Single positivity conditions for spinless fermions on the complete graph of five sites

The c are fermion operators, and n = c†c. There are N particles. Enclose the lowest eigenvalue E₀ of
  (a) H = 3n₁n₂ + 3n₁n₃ + 3n₁n₄ + 3n₁n₅ + 3n₂n₃ + 3n₂n₄ + 3n₂n₅ + 3n₃n₄ + 3n₃n₅ + 3n₄n₅ − (c†₁c₂ + c†₁c₃ + c†₁c₄ + c†₁c₅ + c†₂c₃ + c†₂c₄ + c†₂c₅ + c†₃c₄ + c†₃c₅ + c†₄c₅ + h.c.); N = 2
  (b) H = 3n₁n₂ + 8n₁n₃ + 8n₁n₄ + 3n₁n₅ + 8n₂n₃ + 3n₂n₄ + 8n₂n₅ + 3n₃n₄ + 3n₃n₅ + 8n₄n₅ − (c†₁c₂ + c†₁c₃ + c†₁c₄ + c†₁c₅ + c†₂c₃ + c†₂c₄ + c†₂c₅ + c†₃c₄ + c†₃c₅ + c†₄c₅ + h.c.); N = 3

Bounds are rounded outwards (lower ones down, upper ones up). Percentages come from the rounded numbers as printed.

(a) H is unchanged by complex conjugation and the site permutations (1 2 3 4 5) and (1 2). Average the ground state over the group that these generate, and write ≃ between operators that then have equal means. Then H ≃ −20c†₁c₂ + 30n₁n₂. The aim is to write this as a constant plus positive multiples of operators P with ⟨P⟩ ≥ 0. Below, |A|² is A†A. The standard conditions D, Q and G are A†A for A made of cc, c†c† and c†c, while T1 and T2 are A†A + AA† for ccc and c†cc.

With inequalities on single sites and bonds, the operators are
  P₁ = 2 − Σn ≃ 2 − 5n₁ (mean 0)
  P₂ = n₁n₂ (D)
  P₃ = |n₁(1 − n₂) − c†₁c₂|² = n₁ + n₂ − 2n₁n₂ − (c†₁c₂ + h.c.) ≃ 2n₁ − 2c†₁c₂ − 2n₁n₂
Then H ≃ 4P₁ + 50P₂ + 10P₃ − 8, so E₀ ≥ −8.

Allowing triangles and tetrahedra too, the new operators are
  P₄ = Σn − 2 ≃ −2 + 5n₁ (mean 0)
  P₅ = |c†₁ + c†₂ + c†₃ + c†₄|² = 4 − n₁ − n₂ − n₃ − n₄ − (c†₁c₂ + c†₁c₃ + c†₁c₄ + c†₂c₃ + c†₂c₄ + c†₃c₄ + h.c.) ≃ 4 − 4n₁ − 12c†₁c₂
  P₆ = (n₁ + n₂ + n₃ + n₄ − 1)(n₁ + n₂ + n₃ + n₄ − 2) = 2 − 2n₁ − 2n₂ − 2n₃ − 2n₄ + 2n₁n₂ + 2n₁n₃ + 2n₁n₄ + 2n₂n₃ + 2n₂n₄ + 2n₃n₄ ≃ 2 − 8n₁ + 12n₁n₂ (consecutive integers)
Then 6H ≃ 32P₄ + 10P₅ + 15P₆ − 6, so E₀ ≥ −1.

For an upper bound, take the state (unnormalized; a ket lists its sites' occupations, and its own creation operators stand in the order of those sites):
  |11000⟩ + |10100⟩ + |10010⟩ + |10001⟩ on sites 1, 2, 3, 4 and 5, with ⟨c†₁c₂⟩ = ⟨c†₁c₃⟩ = ⟨c†₁c₄⟩ = ⟨c†₁c₅⟩ = ⟨n₂n₃⟩ = ⟨n₂n₄⟩ = ⟨n₂n₅⟩ = ⟨n₃n₄⟩ = ⟨n₃n₅⟩ = ⟨n₄n₅⟩ = 0, ⟨c†₂c₃⟩ = ⟨c†₂c₄⟩ = ⟨c†₂c₅⟩ = ⟨c†₃c₄⟩ = ⟨c†₃c₅⟩ = ⟨c†₄c₅⟩ = ⟨n₁n₂⟩ = ⟨n₁n₃⟩ = ⟨n₁n₄⟩ = ⟨n₁n₅⟩ = 1/4
This gives −12·(1/4) = −3 from the hopping and 12·(1/4) = 3 from the interaction. So ⟨H⟩ = 0.

Hence −1 ≤ E₀ ≤ 0, a gap of 33% of the energy that the trial state gains by hopping (3). Numerically (uncertified) E₀ ≈ 0.0000, so the lower bound has all of the slack.

(b) H is unchanged by complex conjugation and the site permutations (1 2 4 3 5) and (1 2)(4 5). Average the ground state over the group that these generate, and write ≃ between operators that then have equal means. Then H ≃ −10c†₁c₂ − 10c†₁c₃ + 15n₁n₂ + 40n₁n₃.

With inequalities on single sites and bonds, the operators are
  P₁ = Σn − 3 ≃ −3 + 5n₁ (mean 0)
  P₂ = (1 − n₁)(1 − n₂) = 1 − n₁ − n₂ + n₁n₂ ≃ 1 − 2n₁ + n₁n₂ (Q)
  P₃ = |n₁(1 − n₂) − c†₁c₂|² = n₁ + n₂ − 2n₁n₂ − (c†₁c₂ + h.c.) ≃ 2n₁ − 2c†₁c₂ − 2n₁n₂
  P₄ = (1 − n₁)(1 − n₃) = 1 − n₁ − n₃ + n₁n₃ ≃ 1 − 2n₁ + n₁n₃ (Q)
  P₅ = |n₁(1 − n₃) − c†₁c₃|² = n₁ + n₃ − 2n₁n₃ − (c†₁c₃ + h.c.) ≃ 2n₁ − 2c†₁c₃ − 2n₁n₃
Then H ≃ 26P₁ + 25P₂ + 5P₃ + 50P₄ + 5P₅ + 3, so E₀ ≥ 3.

Allowing triangles and tetrahedra too, the new operators are
  P₆ = n₁n₂n₃ + (1 − n₁)(1 − n₂)(1 − n₃) = 1 − n₁ − n₂ − n₃ + n₁n₂ + n₁n₃ + n₂n₃ ≃ 1 − 3n₁ + n₁n₂ + 2n₁n₃ (T1)
  P₇ = |c†₁ + c†₂ + c†₃ + c†₄|² = 4 − n₁ − n₂ − n₃ − n₄ − (c†₁c₂ + c†₁c₃ + c†₁c₄ + c†₂c₃ + c†₂c₄ + c†₃c₄ + h.c.) ≃ 4 − 4n₁ − 6c†₁c₂ − 6c†₁c₃
  P₈ = (1 − n₂)n₁n₄ + n₂(1 − n₁)(1 − n₄) = n₂ − n₁n₂ + n₁n₄ − n₂n₄ ≃ n₁ − 2n₁n₂ + n₁n₃ (T2)
Then 3H ≃ 37P₁ + 57P₆ + 5P₇ + 6P₈ + 34, so E₀ ≥ 34/3 ≥ 11.3333.

For an upper bound, take the state:
  |11010⟩ + |11001⟩ + |10101⟩ − |01110⟩ − |00111⟩ on sites 1, 2, 3, 4 and 5, with ⟨c†₁c₂⟩ = ⟨c†₁c₅⟩ = ⟨c†₂c₄⟩ = ⟨c†₃c₄⟩ = ⟨c†₃c₅⟩ = 0, ⟨c†₁c₃⟩ = ⟨c†₁c₄⟩ = ⟨c†₂c₃⟩ = ⟨c†₂c₅⟩ = ⟨c†₄c₅⟩ = ⟨n₁n₃⟩ = ⟨n₁n₄⟩ = ⟨n₂n₃⟩ = ⟨n₂n₅⟩ = ⟨n₄n₅⟩ = 1/5, ⟨n₁n₂⟩ = ⟨n₁n₅⟩ = ⟨n₂n₄⟩ = ⟨n₃n₄⟩ = ⟨n₃n₅⟩ = 2/5
This gives −10·(1/5) = −2 from the hopping and 15·(2/5) + 40·(1/5) = 14 from the interaction. So ⟨H⟩ = 12.

Hence 11.3333 ≤ E₀ ≤ 12, a gap of 33% of the energy that the trial state gains by hopping (2). Numerically E₀ ≈ 12.0000, so the lower bound has all of the slack.